Sum-rule bounds on the polarizability of stibine

Stibine, SbH₃, has three equal bonds from Sb, spaced evenly about the z axis at the polar angle ∠HSbz, one of them in the yz plane. It has Sb–H = 1.72 Å and ∠HSbz = 56°. Ĥ is the Coulomb Hamiltonian of 8 electrons (18 more are frozen) in 8 orbitals: 4a₁² 4e⁴ 5a₁² of Hartree–Fock (RHF) in def2-TZVPD (whose core potential replaces a further 28 electrons, not counted in the labels), and the 4 virtual combinations spanning their coupled response to an electric field along z. Its rounded integrals define a finite-basis problem, not the continuum one. Energies are in Eh, with totals counted from E(RHF) = −240.980 Eh. The Fock levels are 4a₁ −0.747, 4e −0.461, 5a₁ −0.360, v₁ 0.133, v₂ 0.135 and v₃ 0.322. Percentages are uncertified weights of vectors in excitations i → a of the RHF determinant (only the largest are listed).

ψ is the lowest of 924 ¹A′ states (in Cs). An excited state n, at ω above it, has strength s = |⟨n|Z|ψ⟩|², where Z sums the electrons' coordinates. Bound α_zz = 2Σs/ω in atomic units, from the sums m_k = Σsωᵏ, which are expectation values in ψ, and a sharp floor under ω. Bounds are rounded outwards. Widths are taken from the printed bounds; other table entries, intermediate steps and diagnostics use unrounded values.

Z takes ψ into 923 excited ¹A′ states, as 51% 5a₁ → v₁ and 44% 4e → v₂. The lowest (91% 5a₁ → v₁) has ω ≥ Δ = 0.291. Both ψ and Δ come from an untimed diagonalization, and are then verified. The sums are m₀ = 8.86307, m₁ = 3.38045, m₂ = 1.35155 and m₃ = 0.574169. Putting every ω at Δ gives Unsöld's α_zz ≤ 2m₀/Δ = 17.726/0.291 ≈ 61.0. The mean is a₁ = m₁/m₀ = 0.38141, so by convexity α_zz ≥ 17.726/0.38141 ≈ 46.4. With the variance b₁² = m₂/m₀ − a₁² ≈ 0.00702, the worst case is a 2×2 matrix with elements a₁, b₁ and a* that has one level at Δ. That needs a* = 0.291 + 0.00702/(0.38141 − 0.291) ≈ 0.3686, so α_zz ≤ 17.726/(0.38141 − 0.00702/0.3686) ≈ 49.0. From m₃ the true element is a₂ ≈ 0.5616, and 17.726/(0.38141 − 0.00702/0.5616) ≈ 48.0 is a lower bound again. In general the sums through m_2k fix k Lanczos steps, and α_zz = 2m₀/(a₁ − b₁²/(a₂ − b₂²/…)). As the derivatives of 1/ω alternate in sign, this is too low when cut off after a_k (Gauss), and too high when closed by the a* that puts a pole at Δ (Radau):
k | a_k | b_k | a* | α_zz ≥ | ≤ | width/middle
1 | 0.3814 | 0.08379 | 0.3686 | 46.4 | 49.0 | 5.5%
2 | 0.5616 | 0.3500 | 0.9259 | 48.05 | 48.56 | 1.1%
3 | 1.305 | 0.4823 | 0.9055 | 48.37 | 48.49 | 0.25%
4 | 1.332 | 0.5910 | 1.110 | 48.442 | 48.468 | 0.054%
5 | 1.563 | 0.6341 | 1.179 | 48.4588 | 48.4648 | 0.012%

The 5 steps take 2 ms. At k = 2, Gauss puts the rounded strengths 7.677 at 0.348 and 1.186 at 0.595, and Radau 3.520 at 0.291, 5.314 at 0.437 and 0.029 at 1.141. The uncertified spectrum's main lines are 3.01 at 0.291 (91% 5a₁ → v₁), 4.20 at 0.397 (75% 4e → v₂) and 1.39 at 0.482 (70% 5a₁ → v₃). Radau's pole at Δ gives 50% of its bound, and the real level 43% of α_zz. The upper side has 18% of the unrounded slack. The oscillator strengths sum to 2m₁ = 6.76, against 8 active electrons.

For comparison, coupled Hartree–Fock with all explicit electrons and all of def2-TZVPD gives α_zz = 46.8 (uncertified). At a frequency ν < 0.291, 2/ω becomes 1/(ω − ν) + 1/(ω + ν). At k = 5, the ν² coefficient of α_zz lies in [404.6, 405.8], and α_zz(ν) in:
ν | k = 1 | k = 2 | k = 5
0.087 | [49.0, 52.5] | [51.06, 51.94] | [51.757, 51.776]
0.17 | [57.9, 66.9] | [62.1, 65.5] | [64.67, 64.84]
0.26 | [86.8, 170.2] | [104, 158] | [138, 150]

Changing ∠HSbz from 56°, with new orbitals:
∠HSbz | Δ | m₀ | a₁ | b₁ | α_zz at k = 1 | at k = 5
65° | 0.271 | 8.600 | 0.3775 | 0.104 | [45.5, 49.4] | [49.0481, 49.0522]
75° | 0.243 | 8.669 | 0.3574 | 0.125 | [48.5, 54.9] | [54.5606, 54.5629]
85° | 0.215 | 9.144 | 0.3237 | 0.145 | [56.4, 67.2] | [66.4911, 66.4975]

So α_zz rises at each step from 56° to 85°.